Laser alignment of 1,1-difluorocyclopropane at 500 GW/cm²

Treat 1,1-difluorocyclopropane (SMILES FC1(F)CC1) as a rigid rotor with polarizabilities 5.62, 5.26 and 5.68 Å³ along its principal axes of inertia a, b and c (B3LYP/def2-SVPD), in a linearly polarized, nonresonant laser. With no angular momentum about the polarization, a state is a function of the polarization's direction n = (x, y, z) in that frame. In GHz, with L = −i n×∇ on the unit sphere, rounded rotational constants, a coupling of 0.3163 per Å³·GW/cm² and an isotropic shift dropped,

H = 7.17 L_x² + 5.55 L_y² + 4.22 L_z² − 56.9x² − 66.4z².

Ignoring nuclear spin, bound the ground level E, the distance δ to the lowest level that is odd under n → −n, and the alignment ⟨z²⟩. All claims are about this model, not about experiment.

Bounds, including derived ones, are rounded outwards (lower ones down, upper ones up). Percentages come from the printed numbers.

Write X = x², Y = y² and Z = z², so that X + Y + Z = 1. Since ‖(iL_x − w·yz)ψ‖² ≥ 0, L_x² ≥ w(Z − Y) − w²YZ for any real w, and cyclically for the other axes. The choices w = (2.26, −0.458, −2.42) give

7.17 L_x² ≥ 16.2042(Z − Y) − 36.621492YZ,
5.55 L_y² ≥ −2.5419(X − Z) − 1.1641902ZX,
4.22 L_z² ≥ −10.2124(Y − X) − 24.714008XY,

so H ≥ U ≈ −49.23X − 26.417Y − 47.654Z − 36.621YZ − 1.164ZX − 24.714XY. A quadratic on a triangle is lowest at a corner, or at a stationary point of an edge or of the inside. The corners give −49.230, −26.417 and −47.654, and the stationary points −49.270 at (0, 0.21, 0.79) and −49.266 at (0.962, 0.038, 0). Hence E ≥ −49.27, where the potential alone gives −66.4.

The table shows what each square is worth, with the other w's optimized again. If the w's add to zero, U is the local energy of the exponential of a quadratic form, as in Barta's method. Slack is the distance to the best upper bound below, −47.8107595, relative to the zero-point energy 18.6.

choice | bound | slack
all three free | −49.27 | 7.8%
sum zero: (2.335, −0.283, −2.052) | −49.82 | 11%
without 7.17 L_x² | −57.54 | 52%
without 5.55 L_y² | −50.66 | 15%
without 4.22 L_z² | −53.03 | 28%

From above, a constant has energy −123.3/3, so E ≤ −41.10, too high by 36% of the zero-point energy. To converge, keep the spherical harmonics of one parity up to degree J (Ritz's upper bound), and among the rest replace the potential by −66.4. That lowers H and leaves only degree J + 2 coupled, while higher degrees lie above 4.22(J + 4)(J + 5) − 66.4.

J (even, odd) | E | odd level | δ | time
0, 1 | [−56, −41] | [−42.3, −38.4] | [−2, 18] | 9 ms
2, 3 | [−47.90, −47.59] | [−40.803, −40.765] | [6.78, 7.14] | 10 ms
4, 5 | [−47.8111, −47.8091] | [−40.79660, −40.79647] | [7.0125, 7.0147] | 20 ms
6, 7 | [−47.8107636, −47.8107595] | [−40.79658292, −40.79658278] | [7.01417, 7.01419] | 20 ms

This passes the three squares at J = 2. Without the laser δ would be 9.77, so it is now 0.72 of that. E is concave in the coefficient 66.4 of −z², with slope −⟨z²⟩. It is at least −47.5013 at 65.7 and −48.1237 at 67.1, and at most −47.8107 midway. So (−47.5013 + 47.8107)/0.7 ≤ ⟨z²⟩ ≤ (−47.8107 + 48.1237)/0.7, and the c axis of 1,1-difluorocyclopropane has 0.4420 ≤ ⟨z²⟩ ≤ 0.4472. The last Ritz state has means (0.397, 0.159, 0.445) for (X, Y, Z), uncertified.

Gaps and ratios use the printed bounds unless stated. Intermediate decimals and uncertified values are each rounded from full precision.